Ground-state positivity for six Pauli strings on four qubits

Each site has a spin ½ with Pauli matrices X, Y, Z, and a string is a product of these. Without a trial state, bound ⟨O⟩ from below in every ground state, for
  (a) H = Z₁Z₂ − 2X₁X₃ − Y₁Z₃ + 2Z₁X₄ − X₂X₃ − X₁X₂Z₄
    O = X₁X₂Z₄
  (b) H = −4Z₁Z₂ − X₁X₃ − 2Y₁Z₃ + 2Z₁X₄ − X₂X₃ + 4X₁X₂Z₄
    O = −Z₁X₄
  (c) H = −Z₁Z₂ + X₁X₃ − Y₁Z₃ + 2Z₁X₄ − 2X₂X₃ − X₁X₂Z₄
    O = −Z₁X₄
  (d) H = Z₁Z₂ − X₁X₃ − Y₁Z₃ + Z₁X₄ − X₂X₃ − X₁X₂Z₄
    O = −Z₁X₄

Lower bounds are rounded down. Percentages come from the rounded numbers as printed.

(a) No operator A can lower a ground state's energy E₀, so ⟨A†[H, A]⟩ = ⟨A†(H − E₀)A⟩ ≥ 0. Write Re for the Hermitian part. Squares have nonnegative means in any state. Take
  A₁ = 5X₄ + 4iX₁X₂Y₄
    [H, A₁] = −8Z₁X₂Z₃Y₄ − 10iX₁X₂Y₄ − 8X₄
    Re(A₁†[H, A₁]) = −80 + 32Y₁Z₃ + 82X₁X₂Z₄
  A₂ = 3Y₄ − iX₁X₂X₄ − iZ₁Z₄
    [H, A₂] = 4Y₁X₃Z₄ + 2Z₁X₂Z₃X₄ − 2X₁Z₃Z₄ + 12iZ₁Z₄ + 6Y₁X₂ − 6Y₄ + 6iX₁X₂X₄
    Re(A₂†[H, A₂]) = −36 + 4X₁X₃ + 4Y₁Z₃ − 48Z₁X₄ + 36Y₁X₂Y₄ + 30X₁X₂Z₄ − 4X₂Z₃Y₄
  A₃ = 2 − 5X₁X₂Z₄ + 2Y₁Z₃ + Z₁X₄ + 5iZ₁X₂Z₃Z₄ − 2Y₁X₂Y₄
    A₃†A₃ = 63 − 44X₁X₂Z₄ − 42Y₁Z₃ + 24Z₁X₄ − 18Y₁X₂Y₄ + 2X₂Z₃Y₄
Let W = 5Re(A₁†[H, A₁]) + 2Re(A₂†[H, A₂]) + 4A₃†A₃, and compare it with O term by term:
operator | coefficient in W | in 294·O
X₁X₂Z₄ | 5·82 + 2·30 + 4·(−44) = 294 | 294
Y₁Z₃ | 5·32 + 2·4 + 4·(−42) = 0 | 0
X₁X₃ | 2·4 = 8 | 0
Z₁X₄ | 2·(−48) + 4·24 = 0 | 0
Y₁X₂Y₄ | 2·36 + 4·(−18) = 0 | 0
X₂Z₃Y₄ | 2·(−4) + 4·2 = 0 | 0
1 | 5·(−80) + 2·(−36) + 4·63 = −220 | 0
So 294·O = W + 220 − 8X₁X₃. As ⟨W⟩ ≥ 0 and no string's mean exceeds 1 in size, ⟨O⟩ ≥ (220 − 8)/294 = 106/147 ≥ 0.7210.

Numerically (uncertified) the least mean is 0.924, of which the bound proves 78%.

(b) Take
  A₁ = Y₄ + iX₁X₂X₄
    [H, A₁] = −4Z₁X₂Z₃X₄ + 4iZ₁Z₄ − 4Y₁X₂ − 8iX₁X₂X₄ − 8Y₄
    Re(A₁†[H, A₁]) = −16 − 8Z₁X₄ − 8Y₁X₂Y₄ − 16X₁X₂Z₄ + 4Y₁Z₃
  A₂ = 5Z₄ + 3iZ₁Y₄
    [H, A₂] = −6Y₁X₃Y₄ + 12X₁Z₃Y₄ − 20iZ₁Y₄ − 12Z₄
    Re(A₂†[H, A₂]) = −120 + 18X₁X₃ + 36Y₁Z₃ − 136Z₁X₄
  A₃ = 3 + 10Z₁X₄ + Y₁Z₃ + 2X₁X₂Z₄ + 4iX₁Z₃X₄ + 8Y₁X₂Y₄
    A₃†A₃ = 194 + 100Z₁X₄ − 74Y₁Z₃ + 172X₁X₂Z₄ + 88Y₁X₂Y₄
Let W = 76Re(A₁†[H, A₁]) + 6Re(A₂†[H, A₂]) + 7A₃†A₃:
operator | in W | in 724·O
Z₁X₄ | 76·(−8) + 6·(−136) + 7·100 = −724 | −724
Y₁X₂Y₄ | 76·(−8) + 7·88 = 8 | 0
X₁X₂Z₄ | 76·(−16) + 7·172 = −12 | 0
Y₁Z₃ | 76·4 + 6·36 + 7·(−74) = 2 | 0
X₁X₃ | 6·18 = 108 | 0
1 | 76·(−16) + 6·(−120) + 7·194 = −578 | 0
So 724·O = W + 578 − 8Y₁X₂Y₄ + 12X₁X₂Z₄ − 2Y₁Z₃ − 108X₁X₃. Thus ⟨O⟩ ≥ (578 − 8 − 12 − 2 − 108)/724 = 112/181 ≥ 0.6187.

Numerically the least mean is 0.960, of which the bound proves 64%.

(c) A commutator with H has mean 0 in any eigenstate. Take
  A₁ = 8Z₄ + 6iZ₁Y₄ − X₁X₃Z₄
    [H, A₁] = 2iY₁Z₂X₃Z₄ + 12Y₁X₃Y₄ − 24Z₄ + 12X₁Z₃Y₄ − 32iZ₁Y₄
    Re(A₁†[H, A₁]) = −384 + 2Z₁Z₂ − 48X₁X₃ + 72Y₁Z₃ − 412Z₁X₄ + 12X₁Z₂X₃X₄ + 12Y₃X₄
  A₂ = 8 + 3X₁X₃ − 8Y₁Z₃ − 8iX₁Z₃X₄
    A₂†A₂ = 201 + 48X₁X₃ − 128Y₁Z₃ − 48Z₁Y₃ − 48Y₃X₄ + 128Z₁X₄
  i[H, Y₁X₃X₄]/2 = −X₁Z₂X₃X₄ − Z₁X₄ + Y₃X₄ + 2X₁X₃, whose mean is 0
Let W = 2Re(A₁†[H, A₁]) + A₂†A₂ + 24(i[H, Y₁X₃X₄]/2):
operator | in W | in 720·O
Z₁X₄ | 2·(−412) + 128 + 24·(−1) = −720 | −720
Z₁Z₂ | 2·2 = 4 | 0
X₁X₃ | 2·(−48) + 48 + 24·2 = 0 | 0
Y₁Z₃ | 2·72 − 128 = 16 | 0
X₁Z₂X₃X₄ | 2·12 + 24·(−1) = 0 | 0
Y₃X₄ | 2·12 − 48 + 24 = 0 | 0
Z₁Y₃ | −48 | 0
1 | 2·(−384) + 201 = −567 | 0
So 720·O = W + 567 − 4Z₁Z₂ − 16Y₁Z₃ + 48Z₁Y₃. Thus ⟨O⟩ ≥ (567 − 4 − 16 − 48)/720 = 499/720 ≥ 0.6930.

Numerically the least mean is 0.886, of which the bound proves 78%.

(d) Take
  A₁ = 2Z₄ + iZ₁Y₄
    [H, A₁] = −2Y₁X₃Y₄ + 2X₁Z₃Y₄ − 4iZ₁Y₄ − 2Z₄
    Re(A₁†[H, A₁]) = −8 + 2X₁X₃ + 2Y₁Z₃ − 10Z₁X₄
  A₂ = 4 + 9Z₁X₄ − 4iY₁X₃X₄ + 4iX₁Z₃X₄
    A₂†A₂ = 129 + 72Z₁X₄ − 72X₁X₃ − 72Y₁Z₃ + 32Z₁Y₃
Let W = 36Re(A₁†[H, A₁]) + A₂†A₂:
operator | in W | in 288·O
Z₁X₄ | 36·(−10) + 72 = −288 | −288
X₁X₃ | 36·2 − 72 = 0 | 0
Y₁Z₃ | 36·2 − 72 = 0 | 0
Z₁Y₃ | 32 | 0
1 | 36·(−8) + 129 = −159 | 0
So 288·O = W + 159 − 32Z₁Y₃. Thus ⟨O⟩ ≥ (159 − 32)/288 = 127/288 ≥ 0.4409.

Numerically the least mean is 0.738, of which the bound proves 60%.